The mixture A₆B₅ in a one-dimensional trap, with contact forces

Six bosons A of mass 4 and five bosons B of mass 1 move in ℝ, each with p²/2m + ½mx² (ħ = ω = 1). A pair at distance r has V = −0.2δ(r) for AA, V = 0.1δ(r) for AB and V = 0.1δ(r) for BB. E is the ground-state energy.

Bounds, including those on the pairs' levels, are rounded outwards (lower ones down, upper ones up). The gap and percentages come from the printed numbers.

The total mass is 24 + 5 = 29. Post's identity makes H − 1/2 a sum of pair terms ½wp² + ½kr² + V, with k = mm′/29 and w = (m + m′)²/(29mm′). For gδ(r) the lowest level is η√(wk), where 2Γ(¾ − η/2)/Γ(¼ − η/2) = −γ and γ = g/(w³k)^¼.
pair | number | k | w | √(wk) | γ | η | level ≥
AA | 15 | 16/29 | 4/29 | 0.2759 | −1.025305 | −0.3725 | −0.1028
AB | 30 | 4/29 | 25/116 | 0.1724 | 0.51877 | 0.7406 | 0.1276
BB | 10 | 1/29 | 4/29 | 0.06897 | 1.025 | 0.8993 | 0.0620
So E ≥ 0.5 − 15 × 0.1028 + 30 × 0.1276 + 10 × 0.0620 = 3.4060.

The internal kinetic energy of A₆ and B₅ can be reshared, since any normalized mix of pᵢ − P/N, pⱼ − P′/N′ and two species' relative momentum is conjugate to r, with P and P′ their total momenta. A share s from N bosons of total mass M gives like pairs w = 4s/M, and n unlike pairs √w = Σ√(s(N − 1)²/Mn) + √((M + M′)²/29MM′n). A gives 0.974 (was 24/29) to AA and 0.026 (was 5/29) to AB; B gives 0.805 (was 24/29) to AB and 0.195 (was 5/29) to BB (20 ms to optimize).
pair | w, rounded down | √(wk) | γ | η | level ≥
AA | 0.974 × 1/6 ≥ 0.16233 | 0.2993 | −0.9074 | −0.2367 | −0.0709
AB | [√(0.026 × 5/144) + √(0.805 × 8/75) + √(29/3600)]² ≥ 0.17042 | 0.15332 | 0.61865 | 0.77687 | 0.1191
BB | 0.195 × 4/5 ≥ 0.15600 | 0.07334 | 0.9349 | 0.8752 | 0.0641
Now E ≥ 0.5 − 15 × 0.0709 + 30 × 0.1191 + 10 × 0.0641 = 3.6505.

From above take exp(−½Σar²), with a = 1.11 for AA, 0.104 for AB and 0.0195 for BB. A pair has ⟨r²⟩ = (1/2)R and ⟨δ⟩ = 1/√(πR), where R is its resistance in a network of conductances a. Modes within A have stiffness 6 × 1.11 + 5 × 0.104 = 7.18 and within B have stiffness 6 × 0.104 + 5 × 0.0195 = 0.7215. Energies are rounded up.
pair | R | (1/4)a(1/m + 1/m′) | (1/4)kR | ⟨V⟩ | all such pairs
AA | 2/7.18 ≈ 0.2786 | 0.1388 | 0.0385 | −0.2137 | −0.5460
AB | (5/6)/7.18 + (4/5)/0.7215 + 1/3.120 ≈ 1.545 | 0.0325 | 0.0533 | 0.0454 | 3.9360
BB | 2/0.7215 ≈ 2.772 | 0.0098 | 0.0239 | 0.0339 | 0.6760
With the centre of mass, E ≤ 4.5660.

So 3.6505 ≤ E ≤ 4.5660. The gap 0.9155 is 19% of the trial state's Σ|⟨V⟩| = 4.91, and resharing closed 21% of Post's. Gaussians of the unrounded widths overshoot the reshared levels by totals of 0.6209 for AA, 0.2151 for AB and 0.0777 for BB, leaving 0.0018 for the trial state's extra kinetic energy and rounding. Attraction wins, as E is below the free 5.5.

Changing only AB gives:
V for AB | A's share to AB | Post | reshared | upper
−0.1δ(r) | 0.073 | 0.301 | 0.420 | 1.495
0.05δ(r) | 0.025 | 2.848 | 3.088 | 3.862
0.2δ(r) | 0.034 | 4.246 | 4.452 | 5.863